Two proposed lower bounds for 5 electrons (4 up, 1 down) in a 2D trap

In the 2D continuum and in oscillator units, 5 electrons (4 up, 1 down) have H = Σ (pᵢ² + rᵢ²)/2 + Σ 3/(4rᵢⱼ), with ten pairs. E is the lowest energy.
Test these claims.
(a) Use 1/r ≥ 3/(2·2.3) − r²/(2·2.3³). Each electron's 4 partners reduce its spring constant by 3/2.3³, and the terms rᵢ·rⱼ average to zero, so E ≥ 9·√(1 − 3/2.3³) + 11.25/2.3.
(b) The oscillator shells give at least 9, and by convexity the classical potential energy is at least 11.25/3.75^(1/3), so E ≥ 9 + 11.25/3.75^(1/3).

Final and intermediate bounds are rounded outwards (lower ones down, upper ones up) unless marked otherwise, with their coefficients rounded in the safe direction. The gap comes from the printed bounds.

1. A determinant. Fill the unit oscillator's orbitals, labelled by right and left circular quanta: (0,0) (1,0) (0,1) (2,0) for spin up; (0,0) for spin down. The pair distribution follows from the form factors ⟨a|e^(ik·r)|b⟩, quoted without e^(−x/2), where x = k²/2. Each mode contributes the Laguerre polynomial Lₙ(y) on the diagonal, and the squared modulus (m!/n!)y^(n−m)[Lₘ^(n−m)(y)]² between m < n quanta, with y = x/2. The squared form factors between different orbitals are x/2 for (0,0)(1,0), (0,0)(0,1); x²/8 for (0,0)(2,0); x²/4 for (1,0)(0,1); x − x²/2 + x³/16 for (1,0)(2,0); x³/16 for (0,1)(2,0).
The diagonal form factors sum to 5 − 2x + x²/8, whose square is 25 − 20x + 21x²/4 − x³/2 + x⁴/64.
Exchange removes the sum of all squared moduli, 4 + 3x²/2 + x⁴/64 (spin up) and 1 (spin down).
Halving the rest, Σ⟨e^(ik·rᵢⱼ)⟩ = (10 − 10x + 15x²/8 − x³/4)e^(−x). By Fourier transformation, xʲe^(−x) adds to ⟨rˢ⟩ the Gaussian's value times (−s/2)(1 − s/2)…(j − 1 − s/2).
In Σ⟨1/rᵢⱼ⟩ the powers of x count as 1, 1/2, 3/4, 15/8 times √(π/2), which gives (10 − 5 + 45/32 − 15/32)·√(π/2) ≤ 7.4416.
No particle can lose a quantum, so the centre of mass is in its ground state, and the relative motion has the oscillator energy 4 + 4 = 8, half of it kinetic.

2. The upper bound. Stretching only the relative coordinates by t gives ⟨H⟩ ≤ 1 + 4/t² + 4t² + 5.5812/t. At t = 1.16, E ≤ 14.167.

3. A bound that holds. 1/r is convex in r², so 1/r ≥ 3/(2d) − r²/(2d³) for any d > 0, which leaves a solvable oscillator. The sum of rᵢⱼ² is the particle number times the sum of squared distances from the centre of mass, so only the relative modes soften, to a frequency Ω. Here Ω² = 1 − 3.75/d³ and the constant is 11.25/d. Filling shells, the relative modes give at least 8Ω. At and near the optimized d:
d = 2: Ω = √(1 − 3.75/2³) ≥ 0.7288 and E ≥ 1 + 8·0.7288 + 11.25/2 ≥ 12.455
d = 2.2: Ω = √(1 − 3.75/2.2³) ≥ 0.8048 and E ≥ 1 + 8·0.8048 + 11.25/2.2 ≥ 12.552
d = 2.8: Ω = √(1 − 3.75/2.8³) ≥ 0.9105 and E ≥ 1 + 8·0.9105 + 11.25/2.8 ≥ 12.301

4. The claims.
(a) comes to about 12.703, which the bounds here don't decide. The argument fails. Σ rᵢ·rⱼ over pairs can be as low as −Σ rᵢ²/2, which replaces 4 by 5 for the relative modes.
(b) comes to 16.241 (rounded down), and is false: the trial state lies at least 2.074 below it. Both numbers use the whole trap.

Result: 12.552 ≤ E ≤ 14.167. The gap is 31.3% of the trial energy's rise above the free level, 14.167 − 9 = 5.167.